Consistent marginals for the spin-1 Heisenberg bond-alternating chain with a staggered field along x and a Dzyaloshinskii–Moriya term

Each cell n ∈ ℤ has spins aₙ and bₙ of length 1 (ħ = 1), and

H = Σₙ [aₙ·bₙ + 0.25 bₙ·aₙ₊₁ + 0.5 (aˣₙ + aᶻₙbˣₙ − aˣₙbᶻₙ) − 0.5 bˣₙ].

Bound the ground-state energy per cell, e, by requiring a cluster's density matrix to look translation invariant.

Gaps and percentages come from the printed, rounded numbers, unless stated otherwise.

On the consecutive sites a₁, b₁, a₂, sharing each term equally among its copies gives

K = a₁·b₁ + (1/4) (b₁·a₂ + aˣ₁ + aˣ₂) − (1/2) bˣ₁ + (1/2) (aᶻ₁bˣ₁ − aˣ₁bᶻ₁),

whose translates add up to H. The lowest of the 27 levels of K is −2.8999. So e ≥ −2.900 (bounds are verified and rounded outwards). Averaged over translations, the true state has the same reduced density matrix (marginal) on a₁ and a₂, and minimizing ⟨K⟩ under that condition raises the bound to −2.800. To see what matters, each row below requires one more operator to have the same mean on all its copies in the cluster. Each was picked for its gain and simplicity, from up to 13 tried at that step.

operator | copies' means in the previous optimal density matrix | e ≥ | part of the full gain so far
aˣₙ | −0.71, −0.98 | −2.831 | 69%
aᶻₙ | −0.09, 0.54 | −2.801 | 99%

The multipliers of these conditions add terms that cancel between translates. Rounded, they give the certificate

K′ = a₁·b₁ + 0.25 b₁·a₂ + 0.68 aˣ₁ − 0.18 aˣ₂ − 0.5 bˣ₁ + 0.5 (aᶻ₁bˣ₁ − aˣ₁bᶻ₁) − 0.06 aᶻ₁ + 0.06 aᶻ₂.

The lowest of the 27 levels of K′ is −2.8043. So e ≥ −2.805. The last row's −2.801 uses the multipliers before rounding, and the full −2.800 uses all the conditions, in separate certificates.

On b₁…a₃, equal shares give −2.9616, and equal marginals on b₁a₂ and b₂a₃ give −2.7840.

operator | copies' means in the previous optimal density matrix | e ≥ | part of the full gain so far | lost if only this row is dropped (from unrounded values)
aˣₙ | −0.64, −0.99 | −2.8816 | 45% | 38%
bˣₙ | 0.99, 0.70 | −2.8071 | 87% | 38%
aᶻₙ | −0.17, 0.56 | −2.7949 | 94% | 6%
bᶻₙ | 0.50, −0.12 | −2.7843 | 99.8% | 6%

Rounded, the multipliers of these conditions give

K″ = a₂·b₂ + 0.125 b₁·a₂ + 0.125 b₂·a₃ + 0.58 aˣ₂ − 0.08 aˣ₃ + 0.08 bˣ₁ − 0.58 bˣ₂ + 0.5 (aᶻ₂bˣ₂ − aˣ₂bᶻ₂) − 0.02 aᶻ₂ + 0.02 aᶻ₃ + 0.02 bᶻ₁ − 0.02 bᶻ₂.

The lowest of the 81 levels of K″ is −2.78704. So e ≥ −2.7871. The last row's −2.7843 uses the multipliers before rounding, and the full −2.7840 uses all the conditions, in separate certificates.

Matrix-product states of bond dimension χ give e ≤ −2.732 (χ = 2), −2.77720 (χ = 4) and −2.77725 (χ = 8 to 32). The best product state found has −2.33106, so the correlation energy is about 0.44619. The table's three lower bounds impose no condition, equal means for the terms of H, and equal marginals. The gap from the third to −2.77725 is given relative to the correlation energy.

best cluster tried of each length | states | no condition | terms of H | marginals | gap | time
a₁b₁a₂ | 27 | −2.900 | −2.831 | −2.800 | 5.1% | 0.03 s
b₁…a₃ | 81 | −2.9616 | −2.8071 | −2.7840 | 1.5% | 0.09 s
a₁…a₃ | 243 | −2.847 | −2.793 | −2.77768 | 0.096% | 2 s

Hence −2.77768 ≤ e ≤ −2.77725. The lower bound comes from the marginals on a₁…a₃, by a separate certificate that is not printed. On a₁…a₃, operators outside H close 97% of the gap left at −2.793.

uncertified mean | optimum on 3 spins | on 5 | trial state
aₙ·bₙ | −1.546 | −1.555 | −1.555
bₙ·aₙ₊₁ | −0.965 | −0.791 | −0.786
aˣₙ | −0.808 | −0.803 | −0.804
bˣₙ | 0.782 | 0.803 | 0.804
aᶻₙbˣₙ − aˣₙbᶻₙ | −0.435 | −0.443 | −0.443
aᶻₙ | −0.143 | −0.147 | −0.147

The optimum has entropy 0.65 bits on a₁b₁a₂ but 0.72 on a₁, a drop that no translation-invariant state can have. On a₁…a₃ the drop is 0.043 bits.

With coefficient g on O = aᶻₙbˣₙ − aˣₙbᶻₙ, equal marginals within a₁…a₃ and freshly optimized trial states with χ ≤ 16 give:

g | e ≥ | e ≤ | product state | gap | ⟨O⟩ at the optimum | in the trial state
0.25 | −2.69298 | −2.69253 | −2.27068 | 0.11% | −0.230 | −0.230
0.5 | −2.77768 | −2.77725 | −2.33106 | 0.096% | −0.443 | −0.443
0.75 | −2.91200 | −2.91161 | −2.42670 | 0.080% | −0.626 | −0.626
1 | −3.08810 | −3.08773 | −2.55187 | 0.069% | −0.777 | −0.777
1.5 | −3.53490 | −3.53452 | −2.86847 | 0.057% | −0.993 | −0.993